Two-electron density-matrix bounds for disulfur difluoride (FSSF), (6e, 6o)

The model geometry is C2, with these bond lengths in Å: S1–F1, S2–F2 1.65; S1–S2 1.92. Angle: F1–S1–S2 108°. Dihedral: F1–S1–S2–F2 −89°. H is the Coulomb Hamiltonian of 6 electrons in the 6 natural orbitals of a ¹A CASSCF/cc-pVDZ solution, with 22 inner orbitals (11 a, 11 b) kept full. This finite model is defined by its integrals in double precision, and its lower bounds say nothing about the continuum.

Orbitals (C2 labels; main atomic weights):
1 (a): σ(S1–S2); S 3p 92%
2 (a): σ(S–F); F 2p 72%, S 3p 26%
3 (b): σ(S–F); F 2p 71%, S 3p 26%
4 (b): σ*(S–F); S 3p 54%, F 2p 22%, non-valence 11%
5 (a): σ*(S–F); S 3p 54%, F 2p 22%, non-valence 15%
6 (b): σ*(S1–S2); S 3p 71%, S 3s 9%, non-valence 17%

The determinant Φ with occupations |222000⟩ lies at −993.8649 hartree. E is H's lowest singlet eigenvalue, in millihartree (mEh) from there, and −E will be called the correlation energy. How closely does each positivity condition bound E, and what does it forbid?

Energy bounds are rounded outwards (lower ones down, upper ones up). The gaps and percentages that follow come from the printed numbers, and are rounded down where marked ≥.

⟨H⟩ is linear in the one- and two-electron density matrices (the moments), so its minimum under conditions that every state obeys is a lower bound, here certified in interval arithmetic. The minimizing moments are called the optimum. With annihilators a, occupations n = a†a and their total N, ⟨B†B⟩ ≥ 0 for any linear combination B of monomials aa (D), a†a† (Q) or a†a (G). For aaa (T1) or a†aa (T2), the three-electron terms cancel in ⟨B†B + BB†⟩ ≥ 0. The moments are spin-invariant, and obey the sum rules ⟨X(N − 6)⟩ = ⟨XS_z⟩ = 0 for X = 1 or a†a. So the 6 electrons form 6 singlet and 9 triplet pairs, as do the 6 holes. The 201 distinct moments fill blocks of these sizes.
operators | A | B
D, Q, spin 0 | 12 | 9
D, Q, spin 1 | 6 | 9
G, spin 0 | 18 | 18
G, spin 1 | 18 | 18
T1, spin 1/2 | 35 | 35
T1, spin 3/2 | 10 | 10
T2, spin 1/2 | 108 | 108
T2, spin 3/2 | 45 | 45

H couples Φ by V = 201 mEh to a function with occupations |211110⟩ that lies Δ = 2223 above it, so those two alone reach about Δ/2 − √(V² + Δ²/4) = −18. Full CI (92 ¹A functions) gives a state Ψ with the leading weights |222000⟩ 0.958, |211110⟩ 0.016, |022002⟩ 0.0046, |202020⟩ 0.0042, |220200⟩ 0.0041, |220020⟩ 0.0038 and occupations 1.983, 1.966, 1.966, 0.036, 0.034, 0.014. Ψ proves E ≤ −67.1746 and is numerically exact, so a lower bound's gap to that is its own slack. Among cheaper upper bounds, CISD (30 functions) gives −65.46, CISDT (62 functions) gives −65.53 and CISDTQ (87 functions) gives −67.1643.

In the ladder, Pauli caps each spin orbital at one electron. An eigenvalue is the least value of a condition's mean square over B with coefficients of norm 1, and the last column has those below −10⁻⁵ of the next two conditions, at each optimum.
conditions | E ≥ | gap | gap over −E | seconds | eigenvalues
D | −2562 | 2494.8254 | 3714% | 0.02 | Q −2.0, G −6.0
D+Pauli | −1685 | 1617.8254 | 2408% | 0.02 | Q −1.0, G −2.5
DQ | −117.5 | 50.3254 | 75% | 0.02 | G −0.14, T1 −0.058
DG | −68.393 | 1.2184 | 1.8% | 0.04 | Q −0.025, T1 −0.021
DQG | −67.996 | 0.8214 | 1.2% | 0.05 | T1 −0.0014, T2 −0.0021
DQG+T1 | −67.2993 | 0.1247 | 0.19% | 0.09 | T2 −0.00034
DQG+T2 | −67.1785 | 0.0039 | 0.0058% | 0.4 | –
DQG+T1+T2 | −67.1783 | 0.0037 | 0.0055% | 0.5 | –

D alone lets orbital 2 [σ(S–F)] hold 2.92 electrons, and Pauli closes 35% of the D gap.

The D+Pauli optimum violates Q, for example on orbitals 2, 3 [σ(S–F)]. Take B₁ = a†₃↑a†₃↓ and B₂ = a†₂↑a†₂↓.
rounded mean of | Ψ | D+Pauli
B₁†B₁ = (1−n₃↑)(1−n₃↓) = 1 − n₃↑ − n₃↓ + n₃↑n₃↓ | 0.009 | 0.105
B₂†B₂ = (1−n₂↑)(1−n₂↓) = 1 − n₂↑ − n₂↓ + n₂↑n₂↓ | 0.008 | 0.096
B₁†B₂ = a₃↓a₃↑a†₂↑a†₂↓ = a†₂↑a†₂↓a₃↓a₃↑ | 0.008 | −1.012
In the last column the cross term's size exceeds the Cauchy–Schwarz limit √(0.105×0.096) = 0.100. For B = B₁ + B₂, ⟨B†B⟩ = 0.105 + 0.096 − 2×1.012 = −1.823, against 0.033 in Ψ. In all, Q closes 97% of the D+Pauli gap. Imposing this 2×2 block alone gives E ≥ −1294, or 25% of the gain from Q. All of Q on these 2 orbitals gives E ≥ −860, or 53% of that gain.

The DQ optimum violates G, for example on orbitals 2, 3 [σ(S–F)]. Take B₁ = a†₃↑a₂↓ and B₂ = a†₂↑a₃↓.
rounded mean of | Ψ | DQ
B₁†B₁ = n₂↓(1−n₃↑) = n₂↓ − n₂↓n₃↑ | 0.008 | −0.006
B₂†B₂ = (1−n₂↑)n₃↓ = n₃↓ − n₂↑n₃↓ | 0.008 | −0.006
B₁†B₂ = a†₂↓a₃↑a†₂↑a₃↓ = −a†₂↑a†₂↓a₃↓a₃↑ | −0.008 | −0.017
The last column's −0.006 for B₁ is already impossible, and the cross term makes it worse. For B = B₁ + B₂, ⟨B†B⟩ = −0.006 − 0.006 − 2×0.017 = −0.046, against 0.000 in Ψ. In all, G closes 98% of the DQ gap. Imposing this 2×2 block alone gives E ≥ −115.4, or 4.2% of the gain from G. All of G on these 2 orbitals gives E ≥ −114.0, or 7.1% of that gain.

The DG optimum violates Q, for example on orbitals 1 [σ(S1–S2)] and 3 [σ(S–F)]. Take B₁ = a†₁↑a†₁↓ and B₂ = a†₃↑a†₃↓.
rounded mean of | Ψ | DG
B₁†B₁ = (1−n₁↑)(1−n₁↓) = 1 − n₁↑ − n₁↓ + n₁↑n₁↓ | 0.0081 | 0.0086
B₂†B₂ = (1−n₃↑)(1−n₃↓) = 1 − n₃↑ − n₃↓ + n₃↑n₃↓ | 0.0086 | 0.0001
B₁†B₂ = a₁↓a₁↑a†₃↑a†₃↓ = a†₃↑a†₃↓a₁↓a₁↑ | 0.0011 | −0.0083
In the last column the cross term's size exceeds the Cauchy–Schwarz limit √(0.0086×0.0001) = 0.0009. For B = B₁ + B₂, ⟨B†B⟩ = 0.0086 + 0.0001 − 2×0.0083 = −0.0079, against 0.0189 in Ψ. In all, Q closes 33% of the DG gap. Imposing this 2×2 block alone gives E ≥ −68.391, or 0.5% of the gain from Q. All of Q on these 2 orbitals gives E ≥ −68.391, or 0.5% of that gain.

The DQG optimum violates T1, for example on orbitals 1 [σ(S1–S2)], 4 [σ*(S–F)] and 6 [σ*(S1–S2)]. For B = a₆↑a₄↑a₁↓ (braces are anticommutators), {B†, B} = n₁↓n₄↑n₆↑ + (1−n₁↓)(1−n₄↑)(1−n₆↑) = 1 − n₁↓ − n₄↑ − n₆↑ + n₁↓n₄↑ + n₁↓n₆↑ + n₄↑n₆↑ has the mean 0.0002 in Ψ, but −0.0005 in that optimum. In all, T1 closes 85% of the DQG gap. Imposing this inequality alone gives E ≥ −67.982, or 2.0% of the gain from T1. All of T1 on these 3 orbitals gives E ≥ −67.941, or 7.9% of that gain.

The DQG optimum violates T2, for example on orbitals 1 [σ(S1–S2)], 2 [σ(S–F)], 4 [σ*(S–F)] and 6 [σ*(S1–S2)]. Take B₁ = a†₂↓a₄↓a₁↑ and B₂ = a†₁↓a₆↓a₁↑.
rounded mean of | Ψ | DQG
{B₁†, B₁} = n₁↑(1−n₂↓)n₄↓ + (1−n₁↑)n₂↓(1−n₄↓) = n₂↓ − n₁↑n₂↓ + n₁↑n₄↓ − n₂↓n₄↓ | 0.0140 | 0.0130
{B₂†, B₂} = n₁↑(1−n₁↓)n₆↓ + (1−n₁↑)n₁↓(1−n₆↓) | 0.0005 | 0.0002
{B₁†, B₂} = −[n₁↑ + (1−n₁↑)]a†₁↓a†₄↓a₆↓a₂↓ = −a†₁↓a†₄↓a₆↓a₂↓ | 0.0018 | 0.0027
In the last column the cross term's size exceeds the Cauchy–Schwarz limit √(0.0130×0.0002) = 0.0016. For B = B₁ − 4B₂, ⟨B†B + BB†⟩ = 0.0130 + 16×0.0002 − 8×0.0027 = −0.0054, against 0.0076 in Ψ. In all, T2 closes 99.5% of the DQG gap. Imposing this 2×2 block alone gives E ≥ −67.954, or 5.1% of the gain from T2. All of T2 on these 4 orbitals gives E ≥ −67.752, or 30% of that gain.

T2 closes 97% of the DQG+T1 gap. Its eigenvalue −0.00034 at that optimum belongs to B = 0.33 n₅↑a₂↑ + 0.32 n₅↓a₂↑ + 0.27 n₄↑a₂↑ + 0.27 n₄↓a₂↑ − 0.27 a†₂↓a₃↓a₃↑ + …

The optima's moments, here and above, are uncertified. In this selection, n with no arrow counts both spins, and S is an orbital's spin.
rounded mean of | Ψ | DQG+T1+T2 | DQG+T1 | DQG | DQ
n₁ | 1.983 | 1.983 | 1.983 | 1.983 | 1.966
n₂, n₃ | 1.966 | 1.966 | 1.966 | 1.966 | 1.955
n₄ | 0.036 | 0.036 | 0.037 | 0.036 | 0.044
n₅ | 0.034 | 0.034 | 0.034 | 0.034 | 0.045
n₆ | 0.014 | 0.014 | 0.015 | 0.015 | 0.034
a†₆↑a†₆↓a₁↓a₁↑ | −0.069 | −0.069 | −0.069 | −0.072 | −0.145
a†₅↑a†₅↓a₂↓a₂↑ | −0.065 | −0.065 | −0.066 | −0.066 | −0.124
a†₄↑a†₄↓a₃↓a₃↑ | −0.064 | −0.064 | −0.066 | −0.066 | −0.110
S₂·S₃ | −0.012 | −0.012 | −0.012 | −0.013 | −0.013
S₄·S₅ | −0.012 | −0.012 | −0.012 | −0.011 | −0.009

So −67.1783 ≤ E ≤ −67.1746. CISD provably holds at least 65.46/67.996 ≥ 96.2% of the correlation energy by DQG, and 65.46/67.1783 ≥ 97.4% by DQG+T1+T2.